A Delsarte–Yudin test of the tensor product of simplices with 4 and 6 vertices as a ground state of exp(−2r)/r on S¹⁴

N = 24 classical particles lie on the unit sphere in ℝ¹⁵, and r is the chord between two. The energy E sums exp(−2r)/r over all 276 pairs, and E₀ is its minimum. The candidate is the tensor products of unit vectors to the vertices of regular simplices of 4 and 6 points.

Bounds are rounded outwards (lower ones down, upper ones up). Unlike other decimals, differences from a bound (also as percentages) use its printed value, and shares of the slack are rounded so that they add up.

Inner products multiply. Changing a factor contributes −1/3 and −1/5 respectively, in 3 and 5 ways.

Write exp(−2r)/r as f(t), with t = x·y = 1 − r²/2. The zonal polynomials of S¹⁴ are P₁ = t, P₂ = (15t² − 1)/14, P₃ = (17t³ − 3t)/14, P₄ = (323t⁴ − 102t² + 3)/224, P₅ = (399t⁵ − 190t³ + 15t)/224, … Decimals are calculated from unrounded values, and then rounded.
t | partners n | f | P₂ | P₃ | P₄ | P₅
−1/3 | 3 | 0.0233677 | 1/21 | 5/189 | −11/567 | 1/567
−1/5 | 5 | 0.0291261 | −1/35 | 29/875 | −11/4375 | −157/21875
1/15 | 15 | 0.0476155 | −1/15 | −47/3375 | 577/50625 | 1067/253125
So E/N = ½ Σ n f = 0.464983. The candidate's structure factors S_k = 1 + Σ n P_k are S₁ = 0, S₂ = 0, S₃ = 544/525, S₄ = 2888/2625, S₅ = 8132/7875, so it's a 2-design. Any configuration's S_k are sums of squares, and for h = Σ c_k P_k,
2E/N = 24c₀ − h(1) + Σ n (f − h) + Σ_(k≥1) c_k S_k.
A bound needs h ≤ f and c₁, c₂, … ≥ 0.

Interpolating f at its own −1/3, −1/3, −1/5, −1/5, 1/15, 1/15 gives Newton coefficients 0.0233677, 0.0373823, 0.0435422, 0.0418435, 0.0477047, 0.0516665, and h = 0.0497602 + 0.10194 P₁ + 0.124462 P₂ + 0.111376 P₃ + 0.0689138 P₄ + 0.0290057 P₅. It proves E₀/N ≥ 0.3543, and misses the candidate by (c₃S₃ + c₄S₄ + c₅S₅)/2 ≈ 0.111.

In an ideal 2-design, the 23 partners would have Σt = −1, Σt² = 3/5. Radau quadrature puts them at −1 and the root of 55t + 1, with weights 0.59, 22.41. The divided differences of f at −1, −1/55, −1/55 are
order 0: 0.00915782, 0.0403725, 0.0403725
order 1: 0.0317927, 0.076409
order 2: 0.0454425
Newton's products expand as
t + 1 = 1 + P₁
(t + 1)(t + 1/55) = 14/165 + (56/55) P₁ + (14/15) P₂
So h = 0.0448062 + 0.0780614 P₁ + 0.042413 P₂. The slack f − h = (t + 1)(t + 1/55)² f⁽³⁾(ξ)/6 is nonnegative, like every derivative of f. Hence E₀/N ≥ (24c₀ − h(1))/2 ≈ (24 × 0.0448062 − 0.165281)/2, and
0.45503 ≤ E₀/N ≤ 0.46499.

These bounds differ by 0.00996, which is 8.7% of the 0.115 saved over random positions. Of the slack, 38.6% comes from t = −1/3, 28.8% from t = −1/5 and 32.6% from t = 1/15. The candidate is not a ground state: numerical descent reaches a verified E/N ≤ 0.45852, which is below the candidate's E/N by 0.00646, or 65% of the gap. So 0.45503 ≤ E₀/N ≤ 0.45852.

Lower degrees give 0.442 (degree 1, contacts at −0.043).